Five spins coupled to three boson modes

X and Z are Pauli matrices, a string is a product of them, and a₁, a₂ and a₃ annihilate bosons. Enclose the lowest eigenvalue E₀ of
  (a) H = Z₂Z₄ − 4X₁ − 3X₂ − 3X₃ − 2X₄ − 2X₅ + a₁†a₁ + (a₁ + a₁†)(Z₁ + Z₅) + a₂†a₂ + (a₂ + a₂†)(Z₂ + Z₃ − Z₄ + Z₅) + 2a₃†a₃ + (a₃ + a₃†)(2Z₃ + Z₄)
  (b) H = −Z₂Z₄ − X₁ − 4X₂ − 2X₃ − 2X₄ − 2X₅ + 2a₁†a₁ + (a₁ + a₁†)(2Z₁ + Z₅) + 4a₂†a₂ + (a₂ + a₂†)(−Z₂ + 2Z₃ + 2Z₄ − Z₅) + 2a₃†a₃ + (a₃ + a₃†)(Z₃ − Z₄)
  (c) H = −Z₂Z₄ − 2X₁ − 4X₂ − 3X₃ − X₄ − X₅ + 4a₁†a₁ + (a₁ + a₁†)(Z₁ + Z₅) + 4a₂†a₂ + (a₂ + a₂†)(2Z₂ + Z₃ + 2Z₄ + 2Z₅) + 2a₃†a₃ + (a₃ + a₃†)(−Z₃ + Z₄)

Bounds are rounded outwards (lower ones down, upper ones up). Percentages come from the rounded numbers as printed.

(a) A mode of frequency ω that couples to a spin operator Q has ωa†a + (a + a†)Q = ω(a + Q/ω)†(a + Q/ω) − Q²/ω. The first term is nonnegative, and is dropped. Here Q²/ω is
  (Z₁ + Z₅)²/1 = 2 + 2Z₁Z₅, for a₁
  (Z₂ + Z₃ − Z₄ + Z₅)²/1 = 4 + 2Z₂Z₃ − 2Z₂Z₄ + 2Z₂Z₅ − 2Z₃Z₄ + 2Z₃Z₅ − 2Z₄Z₅, for a₂
  (2Z₃ + Z₄)²/2 = 5/2 + 2Z₃Z₄, for a₃
so H ≥ −17/2 + K, with K = 3Z₂Z₄ − 4X₁ − 3X₂ − 3X₃ − 2X₄ − 2X₅ − 2Z₁Z₅ − 2Z₂Z₃ − 2Z₂Z₅ − 2Z₃Z₅ + 2Z₄Z₅. On any set of mutually anticommuting strings P, Σ⟨P⟩² ≤ 1, because the operator Σ⟨P⟩P has the mean Σ⟨P⟩² and squares to that same number. These inequalities can be added with weights. The weighted sets
  1 × {X₂, Z₂Z₃}
  2 × {X₃, Z₂Z₃}
  4 × {Z₂Z₄, X₂}
  1 × {Z₂Z₄, X₄}
  5 × {X₁, Z₁Z₅}
  3 × {X₅, Z₂Z₅}
  3 × {X₃, Z₃Z₅}
  3 × {X₄, Z₄Z₅}
add up to 5⟨Z₂Z₄⟩² + 5⟨X₁⟩² + 5⟨X₂⟩² + 5⟨X₃⟩² + 4⟨X₄⟩² + 3⟨X₅⟩² + 5⟨Z₁Z₅⟩² + 3⟨Z₂Z₃⟩² + 3⟨Z₂Z₅⟩² + 3⟨Z₃Z₅⟩² + 3⟨Z₄Z₅⟩² ≤ 22. By Cauchy–Schwarz, with each squared coupling divided by its coefficient in that sum,
  ⟨K⟩² ≤ 22·(9/5 + 16/5 + 9/5 + 9/5 + 4/4 + 4/3 + 4/5 + 4/3 + 4/3 + 4/3 + 4/3) = 5632/15,
so E₀ ≥ −27.8770.

For an upper bound, give the spins (⟨Z⟩, ⟨X⟩) = (0.6, 0.8), (0.96, 0.28), (0.96, 0.28), (−0.96, 0.28), (0.96, 0.28), so that ⟨Q⟩ is 1.56 for a₁, 3.84 for a₂ and 0.96 for a₃. A coherent state with a = −⟨Q⟩/ω adds −⟨Q⟩²/ω, and ⟨H⟩ = 0.96·(−0.96) − 4·0.8 − 3·0.28 − 3·0.28 − 2·0.28 − 2·0.28 − 2.4336 − 14.7456 − 0.5·0.9216 = −24.5616.

Hence −27.8770 ≤ E₀ ≤ −24.5616, a gap of 13% of the trial energy's depth below the mean over all spin states with no bosons (at 0).

(b) Here Q²/ω is
  (2Z₁ + Z₅)²/2 = 5/2 + 2Z₁Z₅, for a₁
  (−Z₂ + 2Z₃ + 2Z₄ − Z₅)²/4 = 5/2 − Z₂Z₃ − Z₂Z₄ + (1/2)Z₂Z₅ + 2Z₃Z₄ − Z₃Z₅ − Z₄Z₅, for a₂
  (Z₃ − Z₄)²/2 = 1 − Z₃Z₄, for a₃
so H ≥ −6 + K, with K = −X₁ − 4X₂ − 2X₃ − 2X₄ − 2X₅ − 2Z₁Z₅ + Z₂Z₃ − (1/2)Z₂Z₅ − Z₃Z₄ + Z₃Z₅ + Z₄Z₅. The weighted sets
  7 × {X₂, Z₂Z₃}
  2 × {X₃, Z₃Z₄}
  2 × {X₄, Z₃Z₄}
  3 × {X₁, Z₁Z₅}
  5 × {X₅, Z₁Z₅}
  4 × {X₂, Z₂Z₅}
  4 × {X₃, Z₃Z₅}
  1 × {X₅, Z₃Z₅}
  4 × {X₄, Z₄Z₅}
add up to 3⟨X₁⟩² + 11⟨X₂⟩² + 6⟨X₃⟩² + 6⟨X₄⟩² + 6⟨X₅⟩² + 8⟨Z₁Z₅⟩² + 7⟨Z₂Z₃⟩² + 4⟨Z₂Z₅⟩² + 4⟨Z₃Z₄⟩² + 5⟨Z₃Z₅⟩² + 4⟨Z₄Z₅⟩² ≤ 32. By Cauchy–Schwarz,
  ⟨K⟩² ≤ 32·(1/3 + 16/11 + 4/6 + 4/6 + 4/6 + 4/8 + 1/7 + (1/4)/4 + 1/4 + 1/5 + 1/4) = 191942/1155,
so E₀ ≥ −18.8913.

For an upper bound, give the spins (⟨Z⟩, ⟨X⟩) = (−0.96, 0.28), (−0.28, 0.96), (0.96, 0.28), (0.96, 0.28), (−0.96, 0.28), so that ⟨Q⟩ is −2.88 for a₁, 5.08 for a₂ and 0 for a₃. Then ⟨H⟩ = −(−0.28)·0.96 − 0.28 − 4·0.96 − 2·0.28 − 2·0.28 − 2·0.28 − 0.5·8.2944 − 0.25·25.8064 = −16.13.

Hence −18.8913 ≤ E₀ ≤ −16.13, a gap of 17% of the trial energy's depth below the mean over all spin states with no bosons (at 0).

(c) Here Q²/ω is
  (Z₁ + Z₅)²/4 = 1/2 + (1/2)Z₁Z₅, for a₁
  (2Z₂ + Z₃ + 2Z₄ + 2Z₅)²/4 = 13/4 + Z₂Z₃ + 2Z₂Z₄ + 2Z₂Z₅ + Z₃Z₄ + Z₃Z₅ + 2Z₄Z₅, for a₂
  (−Z₃ + Z₄)²/2 = 1 − Z₃Z₄, for a₃
so H ≥ −19/4 + K, with K = −3Z₂Z₄ − 2X₁ − 4X₂ − 3X₃ − X₄ − X₅ − (1/2)Z₁Z₅ − Z₂Z₃ − 2Z₂Z₅ − Z₃Z₅ − 2Z₄Z₅. The weighted sets
  3 × {X₃, Z₂Z₃}
  7 × {Z₂Z₄, X₂}
  4 × {X₁, Z₁Z₅}
  4 × {X₂, Z₂Z₅}
  1 × {X₅, Z₂Z₅}
  3 × {X₃, Z₃Z₅}
  3 × {X₄, Z₄Z₅}
  2 × {X₅, Z₄Z₅}
add up to 7⟨Z₂Z₄⟩² + 4⟨X₁⟩² + 11⟨X₂⟩² + 6⟨X₃⟩² + 3⟨X₄⟩² + 3⟨X₅⟩² + 4⟨Z₁Z₅⟩² + 3⟨Z₂Z₃⟩² + 5⟨Z₂Z₅⟩² + 3⟨Z₃Z₅⟩² + 5⟨Z₄Z₅⟩² ≤ 27. By Cauchy–Schwarz,
  ⟨K⟩² ≤ 27·(9/7 + 4/4 + 16/11 + 9/6 + 1/3 + 1/3 + (1/4)/4 + 1/3 + 4/5 + 1/3 + 4/5) = 1369827/6160,
so E₀ ≥ −19.6623.

For an upper bound, give the spins (⟨Z⟩, ⟨X⟩) = (−0.28, 0.96), (−0.8, 0.6), (−0.6, 0.8), (−1, 0), (−0.96, 0.28), so that ⟨Q⟩ is −1.24 for a₁, −6.12 for a₂ and −0.4 for a₃. Then ⟨H⟩ = −(−0.8)·(−1) − 2·0.96 − 4·0.6 − 3·0.8 − 0.28 − 0.25·1.5376 − 0.25·37.4544 − 0.5·0.16 = −17.628.

Hence −19.6623 ≤ E₀ ≤ −17.628, a gap of 12% of the trial energy's depth below the mean over all spin states with no bosons (at 0).